Ranking eight arrangements of Li₂H₂⁶⁺ at R = 1.25 bohr

Two electrons (three for doublets and quartets) move in the continuum around fixed charges Z = 3, 3, 1 and 1. In atomic units Ĥ is the sum of h = −∇²/2 − ΣZ/r for each electron and the Coulomb energies among the electrons and among the centres. With R = 1.25, the shapes are:
(a) H(1), Li(1), Li(2) and H(2) form a chain with bonds R, bond angles of 120° and a dihedral angle of 0° (C2v, in the yz plane)
(b) Li(1), H(1), H(2) and Li(2) form a chain with bonds R, bond angles of 120° and a dihedral angle of 0° (C2v, in the yz plane)
(c) H(1), Li(1), Li(2) and H(2) form a chain with bonds R, bond angles of 120° and a dihedral angle of 180° (C2h)
(d) Li(1), H(1), H(2) and Li(2) form a chain with bonds R, bond angles of 120° and a dihedral angle of 180° (C2h)
(e) the bonds Li(1)–Li(2) and H(1)–H(2) have length R and are perpendicular to each other and to the line between their midpoints, which are R apart (C2v, with Li(1) at (0.63, 0, −0.31))
(f) the bonds Li(1)–Li(2) and H(1)–H(2) have length R and are perpendicular to each other and to the line between their midpoints, which are 3R/2 apart (C2v, with Li(1) at (0.63, 0, −0.47))
(g) two equilateral triangles of side R share the edge H(1)–H(2) and have their tips at Li(1) and Li(2), with a dihedral angle of 120° (C2v, with H(1) at (0.63, 0, −0.41))
(h) two equilateral triangles of side R share the edge Li(1)–Li(2) and have their tips at H(1) and H(2), with a dihedral angle of 120° (C2v, with Li(1) at (0.63, 0, −0.14))
How are their lowest singlets, triplets, doublets and quartets ordered?

Bounds are rounded outwards (lower ones down, upper ones up). Widths come from the printed bounds.

Each shape's own Coulomb energy, and certified bounds on its lowest one-electron levels, are:

shape | centres' energy | lower bounds on the levels of h
(a) | 2·3/1.25 + 9/1.25 + 2·3/2.165 + 1/2.5 ≈ 15.171 | 1a₁ −8.640, 1b₂ −7.583, 2a₁ −4.664
(b) | 1/1.25 + 2·3/1.25 + 2·3/2.165 + 9/2.5 ≈ 11.971 | 1a₁ −7.050, 1b₂ −6.969, 2a₁ −4.696
(c) | 2·3/1.25 + 9/1.25 + 2·3/2.165 + 1/3.307 ≈ 15.074 | 1ag −8.634, 1bu −7.577, 2bu −4.562
(d) | 1/1.25 + 2·3/1.25 + 2·3/2.165 + 9/3.307 ≈ 11.093 | 1ag −6.726, 1bu −6.702, 2ag −4.608
(e) | 1/1.25 + 9/1.25 + 4·3/1.531 ≈ 15.838 | 1a₁ −8.757, 1b₁ −7.598, 2a₁ −5.210
(f) | 1/1.25 + 9/1.25 + 4·3/2.073 ≈ 13.789 | 1a₁ −8.367, 1b₁ −7.252, 2a₁ −4.674
(g) | 1/1.25 + 4·3/1.25 + 9/1.875 = 15.2 | 1a₁ −8.008, 1b₂ −7.596, 2a₁ −5.104
(h) | 4·3/1.25 + 9/1.25 + 1/1.875 ≈ 17.333 | 1a₁ −9.084, 1b₁ −7.865, 1b₂ −5.212

The electrons' repulsion is positive, so filling those levels gives a lower bound, called bare. Bazley's bound restores part of the repulsion, by the Cauchy–Schwarz inequality 1/r₁₂ ≥ (Q r₁₂ Q)⁻¹ on a set Q of orbital pairs. Correlated Gaussians give the upper bound. If that lies below Bazley's bound ρ on the next level of the same symmetry (or a later one, if several are treated together), their residual, weighted by the inverse kinetic energy, gives a third lower bound (Temple and Lehmann). The lowest singlet has no node and so is totally symmetric, while for other spins the lower bounds are taken over every symmetry and Gaussians are tried in the likeliest. The leading configurations' weights are uncertified. Energies below include the centres' own, unrounded. Each enclosure's width is divided by the difference between the table's highest and lowest upper bounds, and braces group overlapping enclosures.

singlet | lowest found | bare | Bazley | best enclosure | width
(a) | ¹A₁ (1a₁)² 94% | −2.109 | −0.926 | [−0.8555132, −0.8554910] | 0.00090%
(b) | ¹A₁ (1a₁)² 57% | −2.129 | −1.636 | [−1.6291383, −1.6291128] | 0.0010%
(c) | ¹Ag (1ag)² 94% | −2.195 | −1.009 | [−0.9424608, −0.9424372] | 0.00096%
(d) | ¹Ag (1ag)² 52% | −2.360 | −2.019 | [−2.0130952, −2.0130785] | 0.00068%
(e) | ¹A₁ (1a₁)² 95% | −1.676 | −0.475 | [−0.4017804, −0.4017525] | 0.0011%
(f) | ¹A₁ (1a₁)² 94% | −2.945 | −1.744 | [−1.692589, −1.692480] | 0.0044%
(g) | ¹A₁ (1a₁)² 80% | −0.816 | 0.034 | [0.0643488, 0.0643824] | 0.0014%
(h) | ¹A₁ (1a₁)² 95% | −0.835 | 0.383 | [0.445936, 0.445971] | 0.0014%

So (d) < (f) < (b) < (c) < (a) < (e) < (g) < (h), with (d) the lowest of these by at least 0.3204895. Of 28 comparisons with the upper bounds, the bare bounds settle 12, Bazley's 28 and the best 28. Without the centres' energy the order is (h) < (e) < (a) < (c) < (f) < (g) < (b) < (d).

triplet | lowest found | bare | Bazley | best enclosure | width
(a) | ³B₂ 1a₁ 1b₂ over 99% | −1.052 | −0.261 | [−0.23065405, −0.23064412] | 0.00031%
(b) | ³B₂ 1a₁ 1b₂ over 99% | −2.048 | −1.629 | [−1.6232252, −1.6231792] | 0.0014%
(c) | ³Bu 1ag 1bu over 99% | −1.138 | −0.347 | [−0.3195309, −0.3195191] | 0.00036%
(d) | ³Bu 1ag 1bu over 99% | −2.336 | −2.019 | [−2.0126233, −2.0125831] | 0.0012%
(e) | ³B₁ 1a₁ 1b₁ over 99% | −0.517 | 0.293 | [0.32688168, 0.32689018] | 0.00026%
(f) | ³B₁ 1a₁ 1b₁ over 99% | −1.830 | −1.026 | [−1.0134899, −1.0134610] | 0.00089%
(g) | ³B₂ 1a₁ 1b₂ over 99% | −0.404 | 0.184 | [0.2036889, 0.2037261] | 0.0011%
(h) | ³B₁ 1a₁ 1b₁ over 99% | 0.384 | 1.205 | [1.2284212, 1.2284545] | 0.0010%

So (d) < (b) < (f) < (c) < (a) < (g) < (e) < (h), with (d) the lowest of these by at least 0.3893579. Of 28 comparisons with the upper bounds, the bare bounds settle 18, Bazley's 28 and the best 28. Without the centres' energy the order is (h) < (e) < (a) < (c) < (g) < (f) < (b) < (d).

doublet | lowest found | bare | Bazley | best enclosure | width
(d) | ²Bu | −9.062 | −6.912 | [−6.864, −6.76571] | 10%
(e) | ²B₁ | −9.274 | −5.999 | [−5.8095, −5.7992] | 1.1%
(f) | ²B₁ | −10.197 | −6.921 | [−6.76186, −6.75354] | 0.86%

No doublet was sought for (a), (b), (c), (g) or (h). For the others (d) < (f) < (e), with (d) the lowest of these by at least 0.00385. Of 3 comparisons with the upper bounds, the bare bounds settle 0, Bazley's 2 and the best 3. Without the centres' energy the order is (e) < (f) < (d).

quartet | lowest found | bare | Bazley | best enclosure | width
(d) | ⁴Bu | −6.944 | −5.455 | [−5.43302, −5.43052] | 0.12%
(e) | ⁴B₁ | −5.727 | −3.464 | [−3.4170, −3.3986] | 0.91%
(f) | ⁴B₁ | −6.504 | −4.428 | [−4.4193, −4.4003] | 0.94%

No quartet was sought for (a), (b), (c), (g) or (h). For the others (d) < (f) < (e), with (d) the lowest of these by at least 1.01122. Of 3 comparisons with the upper bounds, the bare bounds settle 0, Bazley's 3 and the best 3. Without the centres' energy the order is (e) < (f) < (d).